A conformal image of the disc, of degree 9 and with twofold symmetry

The region is the image of |z| < 1 under f = z + z³/4 + 3z⁵/20 + z⁷/28 + z⁹/36. Bound the lowest eigenvalue λ of the continuum −∇² with a hard wall.

Bounds are rounded outwards (lower ones down, upper ones up). Gaps and percentages come from the printed bounds.

Here f′ = 1 + 3z²/4 + 3z⁴/4 + z⁶/4 + z⁸/4. As (1 − z²)f′ = 1 − z²/4 − z⁶/2 − z¹⁰/4 has a positive real part, f is close-to-convex and so one-to-one (Kaplan). Pulled back to the disc, with z = r exp(iθ), the problem is −∇²ψ = λ|f′|²ψ. The area is π(1 + 3/16 + 9/80 + 1/112 + 1/144) ≤ 1.31588π, so with j = 2.4048255…, Faber–Krahn gives λ ≥ j²/1.31588 ≥ 4.394. The trial state 1 − r² gives λ ≤ 1/(1/6 + 3/320 + 3/1120 + 1/8064 + 1/15840) ≤ 5.590. The torsion function solves −∇²w₁ = |f′|² term by term:

source | term of w₁ | ∫source×w₁/π
1 | (1 − r²)/4 | 0.141859
9r⁴/16 | (1 − r⁶)/64 | 0.013912
9r⁸/16 | 9(1 − r¹⁰)/1600 | 0.005698
r¹²/16 | (1 − r¹⁴)/3136 | 0.000344
r¹⁶/16 | (1 − r¹⁸)/5184 | 0.000216
3r²/2 × cos 2θ | (r² − r⁴)/8 × cos 2θ | 0.010662
9r⁶/8 × cos 2θ | 3(r² − r⁸)/160 × cos 2θ | 0.003318
3r¹⁰/8 × cos 2θ | 3(r² − r¹²)/1120 × cos 2θ | 0.000606
r¹⁴/8 × cos 2θ | (r² − r¹⁶)/2016 × cos 2θ | 0.000128
3r⁴/2 × cos 4θ | 3(r⁴ − r⁶)/40 × cos 4θ | 0.002282
3r⁸/8 × cos 4θ | (r⁴ − r¹⁰)/224 × cos 4θ | 0.000310
3r¹²/8 × cos 4θ | (r⁴ − r¹⁴)/480 × cos 4θ | 0.000195
r⁶/2 × cos 6θ | (r⁶ − r⁸)/56 × cos 6θ | 0.000117
3r¹⁰/8 × cos 6θ | (r⁶ − r¹²)/288 × cos 6θ | 0.000055
r⁸/2 × cos 8θ | (r⁸ − r¹⁰)/72 × cos 8θ | 0.000039

The last column adds up to m₁ ≤ 0.17975. The disc with the same torsional rigidity πm₁ has a lower level (Kohler-Jobin), so λ ≥ j²/√(8m₁) ≥ 4.8226. Iterate −∇²wₙ₊₁ = |f′|²wₙ exactly, with mₙ = ∫|f′|²wₙ/π and m₀ = area/π. Then wₙ has the energy m₂ₙ₋₁/m₂ₙ, an upper bound, and the variance m₂ₙ₋₂/m₂ₙ − (m₂ₙ₋₁/m₂ₙ)². From below, Payne–Rayner's (∫ψ)² ≥ (4π/λ)∫ψ² gives λ²ⁿ⁺¹ ≥ 4/m₂ₙ, and Temple can use λ₂ ≥ 8.78, twice Faber–Krahn's bound (Krahn–Szegő).

n | m₂ₙ₋₁ | m₂ₙ | variance | Payne–Rayner | Temple | upper | Temple's gap/upper | time so far
1 | 0.179740 | 0.0327072 | 10.03 | 4.9637 | 2.441 | 5.496 | 56% | 4 ms
2 | 0.00616313 | 0.00117011 | 0.21 | 5.0905 | 5.207 | 5.2672 | 1.1% | 20 ms
3 | 0.000222610 | 4.23775×10⁻⁵ | 0.0173 | 5.1369 | 5.2481 | 5.2531 | 0.095% | 90 ms

The best mixtures of the first two, three and four iterates put λ in [5.223, 5.257], [5.25084, 5.25148] and [5.251433, 5.251436]. Against the last upper bound, Faber–Krahn is 16% too low, and Kohler-Jobin 8.2%.